Stacking of close-packed layers, with J₁, J₂, J₃, J₅ and K

An infinite stack of close-packed layers has each layer in position A, B or C, unlike the one below. Let σᵢ = +1 if the step to layer i is A→B, B→C or C→A, and −1 otherwise. The energy is the sum over i of w = −J₁σᵢ₋₁σᵢ − J₂σᵢ₋₂σᵢ − J₃σᵢ₋₃σᵢ − J₅σᵢ₋₅σᵢ − Kσᵢ₋₅σᵢ₋₃σᵢ₋₂σᵢ. Bound the least energy per layer, E₀, over all sequences, for (J₁, J₂, J₃, J₅, K) = (1, −1, −4, 5, −3) and (−1, −1, −2, 1, 1).

Call a layer h if its two neighbours have the same position, and c otherwise. Then σ changes sign exactly at the h layers, so the letters fix every term. A sequence is a walk v → v′ on 16 states, the last four symbols, and w(x) is the cost of appending x. For any function u, u(v′) − u(v) telescopes, so E₀ ≥ min [w + u(v′) − u(v)] over all steps. Any cycle's mean cost is an upper bound, and the best u reaches the minimum mean cycle.

For (1, −1, −4, 5, −3), no step is cheaper than appending c to chhc, so E₀ ≥ −1 + 1 − 4 − 5 − 3 = −12.

v | w(c) | w(h)
cccc | 2 | −2
ccch | −4 | 4
cchc | 4 | −4
cchh | −6 | 6
chcc | 6 | −6
chch | −8 | 8
chhc | −12 | 12
chhh | 10 | −10
hccc | 6 | −6
hcch | −8 | 8
hchc | −12 | 12
hchh | 10 | −10
hhcc | 2 | −2
hhch | −4 | 4
hhhc | 4 | −4
hhhh | −6 | 6

Write the state as abde, with c = +1 and h = −1. A linear program finds the best polynomial u of each degree.
Karp's algorithm finds the cycle (cchch) = 15R, which gives E₀ ≤ −38/5. Gaps are relative to the full range of the energy per layer, from the minimum to the maximum mean cycle, 244/15.
Degree 1, 4 coefficients: u = (2d + 2e − a − 2b)/2 gives E₀ ≥ −9, a gap of 8.6%.
Degree 2, 10 coefficients: u = (11d + 12e + 8ab + 8bd)/5 gives E₀ ≥ −38/5. Then no excess Δ = w + u(v′) − u(v) + 38/5 is negative:

v | u | Δ(c) | Δ(h)
cccc | 39/5 | 48/5 | 4/5
ccch | 3 | 4/5 | 4
cchc | 1/5 | 64/5 | 0
cchh | −23/5 | 32/5 | 68/5
chcc | 7/5 | 84/5 | 0
chch | −17/5 | 0 | 56/5
chhc | 1/5 | 0 | 96/5
chhh | −23/5 | 128/5 | 4/5
hccc | 23/5 | 84/5 | 0
hcch | −1/5 | 0 | 56/5
hchc | −3 | 0 | 96/5
hchh | −39/5 | 128/5 | 4/5
hhcc | 23/5 | 48/5 | 4/5
hhch | −1/5 | 4/5 | 4
hhhc | 17/5 | 64/5 | 0
hhhh | −7/5 | 32/5 | 68/5

Δ vanishes along chch → hchc → chcc → hcch → cchc → chch, which repeats (cchch), the polytype 15R with layers ABCACBCABACABCB, so E₀ = (3J₂ + 3J₃ − J₁ − 5J₅ − K)/5 = −38/5. No other cycle ties. A cheapest fault, …(cchch) cchcchch (cchch)…, pays 64/5 on cchc → chcc. Now vary J₃ alone. As E₀ is concave, certificates at the crossings and limits (not shown) prove the whole table.

a ground state | E₀ | range
(cch) = 6H | (2 + 3J₃)/3 | J₃ ≤ −44/3
(cchch) = 15R | (3J₃ − 26)/5 | −44/3 ≤ J₃ ≤ −1
(chhhh) = 15R | (−30 − J₃)/5 | −1 ≤ J₃ ≤ 5
(c) = 3C | −2 − J₃ | J₃ ≥ 5

For (−1, −1, −2, 1, 1), no step is cheaper than appending h to chcc, so E₀ ≥ −1 − 1 − 2 − 1 − 1 = −6.

v | w(c) | w(h)
cccc | 2 | −2
ccch | 0 | 0
cchc | 0 | 0
cchh | 2 | −2
chcc | 6 | −6
chch | −4 | 4
chhc | 0 | 0
chhh | 2 | −2
hccc | 6 | −6
hcch | −4 | 4
hchc | 0 | 0
hchh | 2 | −2
hhcc | 2 | −2
hhch | 0 | 0
hhhc | 0 | 0
hhhh | 2 | −2

Degree 1, 4 coefficients: u = (−5d − 4e)/3 gives E₀ ≥ −10/3. Then no excess Δ = w + u(v′) − u(v) + 10/3 is negative:

v | u | Δ(c) | Δ(h)
cccc | −3 | 16/3 | 4
ccch | −1/3 | 4 | 20/3
cchc | 1/3 | 0 | 8/3
cchh | 3 | 8/3 | 4/3
chcc | −3 | 28/3 | 0
chch | −1/3 | 0 | 32/3
chhc | 1/3 | 0 | 8/3
chhh | 3 | 8/3 | 4/3
hccc | −3 | 28/3 | 0
hcch | −1/3 | 0 | 32/3
hchc | 1/3 | 0 | 8/3
hchh | 3 | 8/3 | 4/3
hhcc | −3 | 16/3 | 4
hhch | −1/3 | 4 | 20/3
hhhc | 1/3 | 0 | 8/3
hhhh | 3 | 8/3 | 4/3

Δ vanishes along hcch → cchc → chcc → hcch, which repeats (cch), the polytype 6H with layers ABCACB, so E₀ = (J₂ + 3J₃ − J₁ − J₅ − 3K)/3 = −10/3. No other cycle ties. A cheapest fault, …(cch) chcch (cch)…, pays 8/3 on cchc → chch. Now vary K alone.

a ground state | E₀ | range
(cchh) = 12R | K | K ≤ −7/2
(cchchhhhch) = 10H | (3K − 7)/5 | −7/2 ≤ K ≤ −3/2
(cchch) = 15R | (−13 − K)/5 | −3/2 ≤ K ≤ 1/3
(cch) = 6H | (−7 − 3K)/3 | K ≥ 1/3